The one-dimensional soft-Coulomb model of [H–He–H]⁺

Three electrons on a continuous line repel by w(r) = 1/√(r² + 0.5625), in atomic units. Fixed nuclei of charges 1, 2 and 1 at x = −2.5, 0 and 2.5 attract each with v(x) = −1/√((x + 2.5)² + 0.5625) − 2/√(x² + 0.5625) − 1/√((x − 2.5)² + 0.5625). E is the lowest doublet, and E′ the second doublet. Nuclear repulsion is not included.

Bounds, including those on v, orbital energies and Onsager's cost, are rounded outwards (lower ones down, upper ones up). Gaps and the percentage recovered come from the printed numbers.

Cutting the line at ±10 with Neumann conditions can only lower E, and v ≥ −0.412 outside. With one, two or three electrons out there, their repulsion dropped and the rest bounded as below, the energy is at least −4.600 − 0.412 = −5.012, −2.731 − 2 × 0.412 = −3.555 or −3 × 0.412 = −1.236. So a lower bound for |x| < 10 holds on the whole line, up to −5.012.

At the nuclei, v(0) = −1/√6.8125 − 8/3 − 1/√6.8125 = −3.433 and v(2.5) = −1/√25.5625 − 2/√6.8125 − 4/3 = −2.297. Inside the cuts, orbitals 1 to 4 have energies of at least −2.731, −2.006, −1.726, −1.245. Dropping w gives E ≥ −2 × 2.731 − 2.006 = −7.468.

Onsager: w is positive definite, so the three electrons with countercharges 0.7, 1.3 and 0.7 at −2.5, 0 and 2.5 have energy ≥ 0, self-terms included. In place of their repulsion, v becomes −0.3/√((x + 2.5)² + 0.5625) − 0.7/√(x² + 0.5625) − 0.3/√((x − 2.5)² + 0.5625), at a cost of ½(3 + 0.7² + 1.3² + 0.7²)w(0) + 1.82w(2.5) + 0.49w(5) ≤ 4.575. The new levels inside the cuts give E ≥ −2 × 0.826 − 0.504 − 4.575 = −6.731, recovering 41% of w's effect (about 1.80).

A preliminary trial state gives E ≤ −5.66. Bazley's inequality w ≥ P[P(w + c)⁻¹P]⁻¹P − c holds for any projection P and shift c > 0. If P keeps the orbital products with energy under the cutoff −5.66 + 3c, all others stay at or above −5.66, and a finite matrix gives the bound. Projected singly, the pairs in the orbitals (1,1,2), even or odd under exchange, would trade means for harmonic means:
pair | number | ⟨w⟩ | 1/⟨1/(w + 0.2)⟩ − 0.2
(1,1) even | 1 | 0.933 | 0.839
(1,2) odd | 1.5 | 0.605 − 0.107 ≈ 0.498 | 0.447
(1,2) even | 0.5 | 0.605 + 0.107 ≈ 0.712 | 0.600
First order is about −7.468 + 0.933 + 1.5 × 0.498 + 0.5 × 0.712 ≈ −5.432. The cutoff −5.06 keeps 35 doublets and gives −5.686. The best trial state's main configurations in the first eight orbitals have these uncertified weights.
orbitals | energy | in that matrix's lowest state | in the best trial state
(1,1,2) | −2 × 2.731 − 2.006 = −7.468 | 0.7609 | 0.7385
(1,2,3) | −2.731 − 2.006 − 1.726 = −6.463 | 0.1311 | 0.1472
(1,1,4) | −2 × 2.731 − 1.245 = −6.707 | 0.1013 | 0.1027
(1,3,4) | −2.731 − 1.726 − 1.245 = −5.702 | 0.0040 | 0.0056
(2,2,4) | −2 × 2.006 − 1.245 = −5.257 | 0.0013 | 0.0018
(2,3,3) | −2.006 − 2 × 1.726 = −5.458 | 0.0013 | 0.0015
(2,4,4) | −2.006 − 2 × 1.245 = −4.496 | left out | 0.0007
all others | – | 0.0001 | 0.0020

Rayleigh–Ritz with walls at ±10 gives upper bounds, and gaps are relative to w's effect, 1.80.
c | cutoff | Neumann states | lower | upper | gap | time
0.2 | −5.06 | 35 | −5.686 | −5.660 | 1.4% | 50 ms
0.5 | −4.16 | 88 | −5.6743 | −5.6643 | 0.56% | 50 ms
1 | −2.66 | 308 | −5.6694 | −5.6662 | 0.18% | 0.11 s
2 | 0.34 | 1275 | −5.66759 | −5.66694 | 0.036% | 1.0 s
At the fixed cutoff −2.66, c = 0.05 gives −5.6739, c = 0.5 gives −5.6707, c = 1 gives −5.6694 and c = 1.1 gives only the omitted states' −2.66 − 3 × 1.1 = −5.96. Altogether −5.66759 ≤ E ≤ −5.66694.

The same method encloses the other state.
state | bound without w (inside the cuts) | main orbitals and weight | lower | upper | minus E
second doublet | −7.188 | (1,1,3), 70% | −5.49520 | −5.49449 | [0.17174, 0.17310]

Moving the three nuclei gives:
spacings | nuclear repulsion | that plus E | E′ − E
1.5, 1.5 | 4w(1.5) + w(3) = 2.7085 | [−3.9613, −3.9590] | [0.4134, 0.4181]
2, 2 | 4w(2) + w(4) = 2.1184 | [−3.9926, −3.9909] | [0.2788, 0.2824]
2.5, 2.5 | 4w(2.5) + w(5) = 1.730309 | [−3.93729, −3.93663] | [0.17174, 0.17310]
3, 3 | 4w(3) + w(6) = 1.4589 | [−3.8730, −3.8701] | [0.0977, 0.1039]
4, 4 | 4w(4) + w(8) = 1.1073 | [−3.7794, −3.7760] | [0.0260, 0.0334]
So along this path the total has a local minimum between (1.5, 1.5) and (2.5, 2.5).